Bounds on the charge gap of a 10-site piece of the square lattice in the Hubbard model

The sites, with one orbital each, lie on a square grid:

 1   2   3   4
 5   6   7   8
     9  10

The 13 nearest-neighbour bonds are 1–2–3–4, 5–6–7–8, 9–10, 1–5, 2–6, 3–7, 4–8, 6–9 and 7–10. The Hamiltonian is H = −t Σ hᵢⱼ + U Σ nᵢ↑nᵢ↓, where hᵢⱼ = Σσ (c†ᵢσ cⱼσ + h.c.) hops along a bond. Here t = 1 and U = 6, so energies are in units of t.

E(N) is the lowest energy of this finite lattice model with N electrons and any spin. We bound Δ = E(11) + E(9) − 2E(10).

Bounds are rounded outwards (lower ones down, upper ones up). Differences and percentages come from the printed numbers.

The one-electron levels are ±2.845, ±1.676, ±1.374, ±0.458 and 0 (twice), so 10 free electrons leave an open shell, with two in the two orbitals at 0. The graph is bipartite, so particle–hole symmetry gives E(11) = E(9) + 6.

energy | N = 9 | N = 10 | N = 11 | second difference
free electrons | −12.706 | −12.706 | −12.706 | 0.000
least interaction energy | 0 | 0 | 6 | 6
best determinant found (upper bounds) | −4.840 | −4.004 | 1.160 | 4.328
Lanczos vector (upper bounds) | −6.080 | −4.830 | −0.080 | 3.500

The Lanczos vectors have spins 1/2, 0 and 1/2. To prove Δ > 0, lower bounds on E(9) and E(11) must add up to more than 2×(−4.830) = −9.660. For each N we minimize ⟨H⟩ over moments for which ⟨A†B⟩ is a positive semidefinite matrix and ⟨A†(Σnᵢ − N)⟩ = 0, averaging over the symmetry (1↔4, 2↔3, 5↔8, 6↔7, 9↔10), and verify the dual solution in interval arithmetic. For N = 9 and 11 every multiplet has a member with total Sᶻ = ½, so that is fixed too. Rung 0 draws A and B from 1, cᵢσ, nᵢ, nᵢ↑nᵢ↓, cᵢ↑cᵢ↓ and the spins Sᵢ, and each later rung adds a family, all together with adjoints, spin-rotated images and i ↔ j.

rung | added | most moments | seconds | E(9) ≥ | E(10) ≥ | E(11) ≥ | Δ ≥ | Δ ≤
0 | – | 325 | 0.3 | −12.706 | −12.706 | −6.706 | −9.752 | 19.252
1 | nᵢ↓cᵢ↑ on the 10 sites | 465 | 0.4 | −8.027 | −6.136 | −2.027 | −0.394 | 6.112
2 | Sᶻᵢcⱼ↑ + S⁻ᵢcⱼ↓ on the 13 bonds | 1215 | 3.3 | −7.183 | −5.402 | −1.183 | 1.294 | 4.644
3 | Sᶻᵢcₖ↑ + S⁻ᵢcₖ↓ on the 16 pairs i, k two bonds apart | 2914 | 23 | −6.855 | −5.088 | −0.855 | 1.950 | 4.016
4 | c†ᵢσ cⱼσ′ and cᵢσ cⱼσ′ on the 13 bonds | 3794 | 53 | −6.850 | −5.087 | −0.850 | 1.960 | 4.014
5 | Sᵢ×Sⱼ on the 13 bonds | 4134 | 67 | −6.849 | −5.083 | −0.849 | 1.962 | 4.006

Rung 2 is the first to prove Δ > 0. By the last, 10 electrons are favoured over both 9 and 11 for every chemical potential between −4.830 + 6.849 = 2.019 and −0.849 + 4.830 = 3.981. Rung 3 shows that the determinants' 4.328 is too high. The last brackets on the three energies are 0.769, 0.253 and 0.769 wide, which makes that on Δ 2.044 wide, or 58% of the trial states' |Δ|.

Rung 3 gives these bounds when it is told less about the sector.

rung 3 with | E(9) ≥ | E(10) ≥ | E(11) ≥ | Δ ≥ | Δ ≤
no condition on Sᶻ | −6.874 | −5.088 | −0.874 | 1.912 | 4.016
only ⟨Σnᵢ⟩ = N | −6.874 | −5.088 | −0.874 | 1.912 | 4.016

These are some of the last rung's uncertified moments, with the symmetry-averaged trial states' in brackets.

moment | N = 9 | N = 10 | N = 11
⟨n₁⟩ | 0.918 (0.899) | 1.000 (1.000) | 1.082 (1.101)
⟨n₂⟩ | 0.877 (0.931) | 1.000 (1.000) | 1.123 (1.069)
⟨n₅⟩ | 0.909 (0.935) | 1.000 (1.000) | 1.091 (1.065)
⟨n₆⟩ | 0.875 (0.834) | 1.000 (1.000) | 1.125 (1.166)
⟨n₉⟩ | 0.921 (0.901) | 1.000 (1.000) | 1.079 (1.099)
Σ⟨nᵢ↑nᵢ↓⟩ | 0.434 (0.480) | 0.620 (0.597) | 1.434 (1.480)

Around other electron numbers, rung 2 gives:

N | E(N) ≥ | E(N) ≤ | Δ ≥ | trial Δ | Δ ≤
6 | −9.327 | −8.926 | – | – | –
7 | −8.972 | −8.353 | −0.943 | 0.436 | 1.674
8 | −8.322 | −7.344 | −1.467 | 0.255 | 2.211
9 | −7.183 | −6.080 | −1.564 | −0.014 | 2.192
10 | −5.402 | −4.830 | 1.294 | 3.500 | 4.644
11 | −1.183 | −0.080 | −1.564 | −0.014 | 2.192
12 | 3.678 | 4.656 | −1.467 | 0.255 | 2.211
13 | 9.028 | 9.647 | −0.943 | 0.436 | 1.674
14 | 14.673 | 15.074 | – | – | –